Local energies for Rydberg atoms with blockade on an open chain of six sites

The bonds ⟨ij⟩ are 1–2, 2–3, 3–4, 4–5, 5–6. Each atom is 0 or 1 (excited, at energy δ), and bonded atoms are never both excited. Each allowed flip has amplitude −g. Enclose the lowest eigenvalue E₀ for
  g = 3; δ = −2

Bounds are rounded outwards (lower ones down, upper ones up). Percentages come from the rounded numbers as printed.

No off-diagonal element is positive, so by Perron–Frobenius some ground state is nonnegative and has every symmetry. Up to the site permutation (1 6)(2 5)(3 4), the amplitudes (with their weights) are ψ₁ on 000000 (1), ψ₂ on 100000 (2), ψ₃ on 010000 (2), ψ₄ on 001000 (2), ψ₅ on 101000 (2), ψ₆ on 100100 (2), ψ₇ on 100010 (2), ψ₈ on 100001 (1), ψ₉ on 010100 (2), ψ₁₀ on 010010 (1), ψ₁₁ on 101010 (2), ψ₁₂ on 101001 (2). The weight w counts the configurations that share an amplitude. H is symmetric for the squared norm Σ wψ², and ⟨H⟩ = Σ wψ(Hψ)/Σ wψ². On the amplitudes, H acts as
  (Hψ)₁ = −6ψ₂ − 6ψ₃ − 6ψ₄
  (Hψ)₂ = −3ψ₁ − 2ψ₂ − 3ψ₅ − 3ψ₆ − 3ψ₇ − 3ψ₈
  (Hψ)₃ = −3ψ₁ − 2ψ₃ − 3ψ₇ − 3ψ₉ − 3ψ₁₀
  (Hψ)₄ = −3ψ₁ − 2ψ₄ − 3ψ₅ − 3ψ₆ − 3ψ₉
  (Hψ)₅ = −3ψ₂ − 3ψ₄ − 4ψ₅ − 3ψ₁₁ − 3ψ₁₂
  (Hψ)₆ = −3ψ₂ − 3ψ₄ − 4ψ₆ − 3ψ₁₂
  (Hψ)₇ = −3ψ₂ − 3ψ₃ − 4ψ₇ − 3ψ₁₁
  (Hψ)₈ = −6ψ₂ − 4ψ₈ − 6ψ₁₂
  (Hψ)₉ = −3ψ₃ − 3ψ₄ − 4ψ₉ − 3ψ₁₁
  (Hψ)₁₀ = −6ψ₃ − 4ψ₁₀
  (Hψ)₁₁ = −3ψ₅ − 3ψ₇ − 3ψ₉ − 6ψ₁₁
  (Hψ)₁₂ = −3ψ₅ − 3ψ₆ − 3ψ₈ − 6ψ₁₂
The row sums are −18, −17, −14, −14, −16, −13, −13, −16, −13, −10, −15, −15, so E₀ ≥ −18 (Gershgorin).

For any positive ψ, the lowest level is a weighted average of the entry-by-entry ratios Hψ/ψ, as the overlap of ψ with that nonnegative ground state shows. So the least ratio is a lower bound (Barta), while ⟨H⟩ is an upper bound. ψ = (3, 3, 2, 3, 3, 3, 2, 3, 2, 1, 3, 3) gives Hψ = (−48, −48, −28, −39, −48, −39, −32, −48, −32, −16, −39, −45), with ratios −16, −16, −14, −13, −16, −13, −16, −16, −16, −16, −13, −15. The least gives E₀ ≥ −16, and ⟨H⟩ = (−144 − 288 − 112 − 234 − 288 − 234 − 128 − 144 − 128 − 16 − 234 − 270)/(9 + 18 + 8 + 18 + 18 + 18 + 8 + 9 + 8 + 1 + 18 + 18) = −2220/151 ≤ −14.7019.

ψ = (16, 17, 10, 13, 16, 13, 11, 18, 10, 6, 13, 16) gives Hψ = (−240, −256, −149, −191, −241, −190, −164, −270, −148, −84, −189, −237), with ratios of about −15, −15.06, −14.9, −14.69, −15.06, −14.62, −14.91, −15, −14.8, −14, −14.54, −14.81. The least gives E₀ ≥ −241/16 = −15.0625, and ⟨H⟩ = (−3840 − 8704 − 2980 − 4966 − 7712 − 4940 − 3608 − 4860 − 2960 − 504 − 4914 − 7584)/(256 + 578 + 200 + 338 + 512 + 338 + 242 + 324 + 200 + 36 + 338 + 512) ≤ −14.8611.

Hence −15.0625 ≤ E₀ ≤ −14.8611, a gap of 2.3% of the trial energy's depth below the best unsymmetrized configuration (at −6). Numerically (uncertified) E₀ ≈ −14.8651, so the lower bound has 98% of the slack.